Lower bounds from spin-reflection positivity for a 12-site piece of the triangular lattice in the attractive Hubbard model

The sites, with one orbital each, lie on a triangular grid:

     1   2
       3   4   5
 6   7       8   9
      10  11
        12

The 17 nearest-neighbour bonds are 1–2–3–4–5, 6–7, 8–9, 10–11–12, 1–3, 2–4, 3–7, 4–8, 5–8, 5–9, 7–10, 8–11 and 10–12. The Hamiltonian is H = −t Σ hᵢⱼ + U Σ nᵢ↑nᵢ↓, where hᵢⱼ = Σσ (c†ᵢσ cⱼσ + h.c.) hops along a bond. Here t = −1 and U = −3, so energies are in units of |t|.

E(N) is the lowest energy of this finite lattice model with N electrons. We certify E(8) and its even neighbours.

Bounds are rounded outwards (lower ones down, upper ones up), unless marked ≈. Differences and percentages come from the printed numbers, and errors marked < are rounded up.

Every multiplet of 8 electrons has a state with four of each spin. Its amplitudes form a 495×495 matrix W, indexed by the up and down occupations a and b. H acts as L(W) = TW + WT + D∘W, where T is the one-body operator for four spinless fermions, ∘ multiplies entries and D(a, b) = −3a·b. So D is minus a Gram matrix.

Replacing a Hermitian W by |W| can't raise that term and changes no other, so some lowest state has W₀ ⪰ 0 (Lieb). If W ≻ 0 and L(W) ⪰ eW, then E(8) tr(W₀W) = tr(W₀L(W)) ≥ e tr(W₀W). This matrix form of Barta's bound needs only 495×495 factorizations for 245,025 amplitudes. The one-electron levels are −2.2826, −1.7886, −1.5916, −1 (twice), −0.5646, −0.3220, 0, 1.0067, 2.1166, 2.2549 and 3.1712. W = 1 has L(W) = 2T − 12, so the lowest four give e ≈ 2×(−6.6628) − 12 = −25.3256. The best determinant found gives −18.89005 and a converged Lanczos vector −19.87379. Errors below are measured from the latter, as shares of the correlation energy between the two, 0.98374.

The matrix exp(−βT) is a number-projected BCS state, and multiplying its entries by exp(−gD), a Gutzwiller factor, keeps it positive. With tr W² = 1 and δ = 10⁻⁷ added to the diagonal, the largest e and the Rayleigh quotient bracket E(8) (a dash is below −100):

β | g = 0 | g = 0.05 | g = 0.1 | g = 0.2 | g = 0.3
0.3 | [−21.6, −18.0] | [−22.0, −17.6] | [−22.3, −17.1] | [−22.9, −16.1] | [−23.4, −15.2]
0.5 | [−34, −18.98] | [−21.0, −18.8] | [−21.3, −18.5] | [−21.9, −17.7] | [−22.6, −16.6]
0.7 | [−89, −19.13] | [−28.8, −19.27] | [−20.66, −19.19] | [−21.4, −18.5] | [−22.0, −17.5]
1.5 | [–, −18.8] | [−59, −19.32] | [−28.0, −19.60] | [−21.1, −19.54] | [−21.2, −18.8]
3 | [–, −18.3] | [−68, −18.95] | [−38, −19.35] | [−28.0, −19.56] | [−25.3, −19.08]
10 | [–, −18.0] | [–, −18.6] | [–, −19.11] | [–, −19.41] | [–, −19.03]

The best lower bound here, at β = 0.7 and g = 0.1, errs by 80%, and the best upper bound, at β = 1.5 and g = 0.1, by 28%. The latter state's own lower bound is worse than that of W = 1. Lanczos vectors grown from W = 1 needn't be positive, so δ is tuned for their lower bounds.

steps | least eigenvalue of W | δ | E(8) ≥ | error | E(8) ≤ | error
4 | −0.03 | 0.1 | −22.38 | 255% | −18.703 | 119%
8 | −0.008 | 0.03 | −20.87 | 101% | −19.661 | 22%
12 | −0.005 | 0.1 | −22.61 | 278% | −19.839 | 3.5%
16 | −0.001 | 0.01 | −21.86 | 202% | −19.8663 | 0.76%
24 | −9×10⁻⁵ | 0.001 | −20.33 | 46% | −19.87310 | 0.070%
32 | −3×10⁻⁵ | 3×10⁻⁴ | −20.00 | 13% | −19.87374 | 0.0051%
48 | 2×10⁻⁵ | 10⁻⁵ | −19.8797 | 0.60% | −19.87379 | <0.002%

After 118 Lanczos steps, W's eigenvalues begin 0.692, 0.409, 0.248, 0.223 and 0.181. With δ = 10⁻⁹ it proves −19.87380 ≤ E(8) ≤ −19.87379, in 2.8 s. Other sectors go the same way.

N | size of W | free electrons | E(N) ≥ | E(N) ≤ | E(N) − E(N − 2)
2 | 12 | −4.5652 | −5.5221 | −5.5220 | –
4 | 66 | −8.1424 | −10.6474 | −10.6473 | [−5.1254, −5.1252]
6 | 220 | −11.3256 | −15.5158 | −15.5157 | [−4.8685, −4.8683]
8 | 495 | −13.3256 | −19.8738 | −19.8737 | [−4.3581, −4.3579]
10 | 792 | −15.3256 | −24.0784 | −24.0783 | [−4.2047, −4.2045]
12 | 924 | −16.4548 | −27.9184 | −27.9183 | [−3.8401, −3.8399]

So at N = 8 the next pair costs 0.1532 to 0.1536 more than the last, against 0.0000 for free electrons.